Casimir bounds for Mn₁₀ as a ring of 9 with one edge capped

Sites 1, 2, 3, 9, 10 are Mn³⁺ (s = 2); sites 4…8 are Mn⁴⁺ (s = 3/2). H = Σ J Sᵢ·Sⱼ over 11 bonds (model values, cm⁻¹):
J = 20 on 3–4, 8–9
J = 12 on 1–10, 2–10
J = 10 on 4–5, 5–6, 6–7, 7–8
J = 4 on 1–2, 1–9, 2–3
Bound E₀, the lowest of its 3,200,000 energies, by splitting H into solvable pieces.

Bounds are rounded outwards (lower ones down, upper ones up). Gaps, the slack and its shares come from the printed numbers.

If H is a sum of pieces, E₀ is at least the sum of their lowest eigenvalues. S(A) sums the spins on the sites A, so S(A)² = Σ s(s+1) + 2Σ Sᵢ·Sⱼ. Two such spins of sizes a and b, coupled to c (written a ⊗ b → c), have S(A)·S(B) = [c(c+1) − a(a+1) − b(b+1)]/2. Images are under (1 2)(3 9)(4 8)(5 7).

Minimizing each bond, E₀ ≥ −3×4×2×(2 + 1) − 2×12×2×(2 + 1) − 2×20×(3/2)×(2 + 1) − 4×10×(3/2)×(3/2 + 1) = −546. That would need S₁·S(2,9,10) = −3×6 = −18, below its minimum −14.

A star is a site with some of its neighbours. A linear program shares the couplings among stars:
  2 S₁·S(2,9,10) ≥ −2×2×(6 + 1) = −28; likewise S₂·S(1,3,10)
  2 S₃·S(2,4) ≥ −2×2×(7/2 + 1) = −18; likewise S₉·S(1,8)
  10 S₄·S(3,5) ≥ −10×(3/2)×(7/2 + 1) = −67.5; likewise S₈·S(7,9)
  10 S₆·S(5,7) ≥ −10×(3/2)×(3 + 1) = −60
  10 S₁₀·S(1,2) ≥ −10×2×(4 + 1) = −100
  8 S₃·S₄ ≥ −8×(3/2)×(2 + 1) = −36; likewise S₈·S₉
Pairs in several pieces get their full J: 2×2 = 4 on 1–2, 1–9; 10 + 2 = 12 on 1–10; 10 + 8 + 2 = 20 on 3–4 (and pairs equivalent by symmetry). So E₀ ≥ −2×28 − 2×18 − 2×67.5 − 60 − 100 − 2×36 = −459. No weights do better: ⟨Sᵢ·Sⱼ⟩ = −4.5 on 1–2, 1–9, 2–3, 3–4, 8–9; −5 on 1–10, 2–10; −2.25 on 4–5, 7–8; −3 on 5–6, 6–7 obeys all such inequalities at this energy. But it makes S(1,2,10)² = 18 + 2×(−4.5 − 2×5) = −11, below its minimum 0.

Adding triangles:
  2 S(1,2,10)² ≥ 0
  4 S₃·S(2,4) ≥ −4×2×(7/2 + 1) = −36; likewise S₉·S(1,8)
  10 S₄·S(3,5) ≥ −10×(3/2)×(7/2 + 1) = −67.5; likewise S₈·S(7,9)
  10 S₆·S(5,7) ≥ −10×(3/2)×(3 + 1) = −60
  8 S₁₀·S(1,2) ≥ −8×2×(4 + 1) = −80
  6 S₃·S₄ ≥ −6×(3/2)×(2 + 1) = −27; likewise S₈·S₉
Pairs in several pieces get their full J: 8 + 4 = 12 on 1–10; 10 + 6 + 4 = 20 on 3–4 (and pairs equivalent by symmetry). Subtract the squares' s(s+1) terms, 6×6 = 36. So E₀ ≥ −2×36 − 2×67.5 − 60 − 80 − 2×27 − 36 = −437.

S(A)², S(B)² and S(A)·S(B) commute, so mixed pieces are solvable too, bonded or not:
  4 S₃·S(2,4) ≥ −4×2×(7/2 + 1) = −36; likewise S₉·S(1,8)
  10 S₄·S(3,5) ≥ −10×(3/2)×(7/2 + 1) = −67.5; likewise S₈·S(7,9)
  10 S₆·S(5,7) ≥ −10×(3/2)×(3 + 1) = −60
  12 S₁₀·S(1,2) + 2 S(1,2)² is least at 2 ⊗ 4 → 2: 12×(−10) + 2×20 = −80
  6 S₃·S₄ ≥ −6×(3/2)×(2 + 1) = −27; likewise S₈·S₉
Pairs in several pieces get their full J: 10 + 6 + 4 = 20 on 3–4 (and pairs equivalent by symmetry). Subtract the squares' s(s+1) terms, 4×6 = 24. So E₀ ≥ −2×36 − 2×67.5 − 60 − 80 − 2×27 − 24 = −425.

Any state's mean energy bounds E₀ from above. A collinear state with 3, 5, 7, 9, 10 down frustrates 1–2 and gives −2×60 − 2×48 − 4×22.5 − 2×16 + 16 = −322. In a coupled state Sᵢ acts as gᵢS(A) (projection theorem), with g = 1 at first. Joining A to B adds the energy K times the product S(A)·S(B), where K = Σ J gᵢgⱼ over the bonds between them:
  Align S(1,2) to 4: g = 1/2, inner bonds 4×4 = 16.
  Align S(3,5) to 7/2: g = 3/7 for s = 3/2 and 4/7 for s = 2.
  Align S(7,9) to 7/2: g = 3/7 for s = 3/2 and 4/7 for s = 2.
  S(7,9) with S₈, 7/2 ⊗ 3/2 → 2: product (6 − 15.75 − 3.75)/2 = −6.75, K = 10×(3/7) + 20×(4/7) = 110/7, energy −1485/14; g scales by (15.75 − 6.75)/6 = 3/2 and −1/2.
  S(3,5) with S₄, 7/2 ⊗ 3/2 → 2: product (6 − 15.75 − 3.75)/2 = −6.75, K = 20×(4/7) + 10×(3/7) = 110/7, energy −1485/14; g scales by (15.75 − 6.75)/6 = 3/2 and −1/2.
  S(3,4,5) with S(7,8,9), 2 ⊗ 2 → 4: product (20 − 6 − 6)/2 = 4, K = 0, energy 0; g scales by 1/2 and 1/2.
  S(1,2) with S₁₀, 4 ⊗ 2 → 2: product (6 − 20 − 6)/2 = −10, K = 2×12×(1/2) = 12, energy −120; g scales by (20 − 10)/6 = 5/3 and −2/3.
  S(1,2,10) with S₆, 2 ⊗ 3/2 → 7/2: product (15.75 − 6 − 3.75)/2 = 3, K = 0, energy 0; g scales by (6 + 3)/15.75 = 4/7 and 3/7.
  S(1,2,6,10) with S(3,4,5,7,8,9), 7/2 ⊗ 4 → 1/2: product (0.75 − 15.75 − 20)/2 = −17.5, K = 2×4×(3/7)×(10/21) + 2×10×(9/28)×(3/7) = 215/49, energy −1075/14.
So E₀ ≤ 16 − 2×1485/14 − 120 − 1075/14 = −5501/14, with S = 1/2.

method | certified E₀ | relative gap to −407.28
11 bonds | ≥ −546.00 | 34%
+ 16 stars | ≥ −459.00 | 13%
+ 1 triangle | ≥ −437.00 | 7.3%
8 pieces as above | ≥ −425.00 | 4.4%
SDP, ⟨O†O⟩ ≥ 0 for O linear in the spins (25 moments, <0.1 s) | ≥ −507.74 | 25%
SDP, O quadratic (560 moments, 0.4 s) | ≥ −408.90 | 0.40%
collinear | ≤ −322.00 | 21%
coupled | ≤ −392.92 | 3.5%
matrix-product state (80 multiplets kept, S = 1/2, 1 s) | ≤ −407.28 | 0

Uncertified ⟨Sᵢ·Sⱼ⟩, averaged over images, in the matrix-product state (coupled state in brackets): 3.70 (4.00) on 1–2, −4.24 (−3.57) on 1–9, −4.91 (−5.00) on 1–10, −4.13 (−3.86) on 3–4, −2.37 (−2.89) on 4–5, −2.90 (−2.41) on 5–6. The last split's slack, −407.28 + 425 = 17.72, divides among its pieces by how far their means in that state (from unrounded correlations) exceed their minima:
piece | mean | minimum | share with images
4 S₃·S(2,4) | −33.47 | −36 | 29%
10 S₄·S(3,5) | −64.97 | −67.5 | 29%
6 S₃·S₄ | −24.75 | −27 | 25%
10 S₆·S(5,7) | −57.9 | −60 | 12%
12 S₁₀·S(1,2) + 2 S(1,2)² | −79.0 | −80 | 6%
Rounding makes the shares total 101%.